Glauber dynamics of the Blume–Capel model on the honeycomb lattice

Every site of the honeycomb lattice (each site has 3 neighbours) has a spin +, 0 or −. A configuration's weight has a factor 5/3 per bond that is ++ or −− (its inverse if +−) and 2 per nonzero spin. At rate 1 each site is redrawn given the rest. Bound the generator's least nonzero decay rate Δ, for all large periodic systems whose sides are multiples of 6 cells.

All bounds and ranges are rounded outwards (lower limits down, upper ones up). The percentage width comes from the printed bounds.

Dobrushin's bound. A one-site difference between two coupled copies heals at rate 1. It spreads to a neighbour no faster than its influence, the total variation by which it changes that neighbour's law. So Δ ≥ 1 − Σ influence. Throughout, outside neighbours are treated as independent, even if shared or adjacent, which only adds cases. A site's law, as one neighbour (the partner) changes, with one row for each value of its odds, up to symmetry:
other neighbours | odds +:0:− without the partner | odds if the partner is +, 0, − | influence (decimals rounded up)
+− | 2:1:2 | 50:15:18, 2:1:2, 18:15:50 | 32/83
+0 | 50:15:18 | 1250:225:162, 50:15:18, 2:1:2 | 2976/8185
++ | 1250:225:162 | 31250:3375:1458, 1250:225:162, 50:15:18 | 0.2637
Here 1 − (3·32/83) is −13/83, so it fails.

Pairs. Minus the generator is a sum H of projectors hₓ = 1 − (conditional average over site x), which commute unless adjacent, so H² ≥ H + Σ{h,h′} over bonds. Also {h,h′} ≥ −c(h + h′), with c the two sites' maximal correlation given the rest. The largest distinct values:
their odds without each other | joint weights | c²
2:1:2, 2:1:2 | [[100,30,36], [30,15,30], [36,30,100]] | 1024/6889
So the largest c equals the largest influence, and this gains nothing on Dobrushin.

Clusters. A semidefinite program shares the products in H² among the bonds and the connected sets of k sites, so that each set's Σb{h,h′} + Σah is ≥ 0 for every boundary. Then Δ ≥ 1 − Σa, summed over the sets that contain a site.
k | shapes | boundary cases | Δ ≥ (each a constant) | Δ ≥ (each a depends on the neighbours) | unknowns in the latter | seconds
2 | 1 | 15 | fails (≈ −0.16) | fails (≈ −0.012) | 15 | 0.02
3 | 1 | 60 | fails (≈ −0.087) | 0.0315 | 50 | 0.7
Without the positive products of non-neighbours, k = 3 gives 0.0140.

Upper bound. Δ ≤ ⟨H²⟩/⟨H⟩ for any test function. Take Σεₓuₓ, with u = 1, 0, −1 on +, 0, − and ε of one sign. With dₓ = hₓuₓ, the ratio is 1 + 2Σ_bonds Re(ε*ε′)⟨dd′⟩/Σ_sites |ε|²⟨d²⟩. Each average lies between its extremes over all boundary conditions of a surrounding patch:
patch | ⟨d²⟩ | ⟨dd′⟩ | Δ ≤
6 sites (0.01 s) | 0.387 to 0.606 | −0.206 to −0.1 | 0.505
10 sites (0.03 s) | 0.432 to 0.573 | −0.191 to −0.113 | 0.409
12 sites (0.2 s) | 0.447 to 0.564 | −0.184 to −0.121 | 0.357
Per cell, the last is 1 + (−6·0.121)/(2·0.564). So 0.0315 ≤ Δ ≤ 0.357, a width of 91% of the upper bound.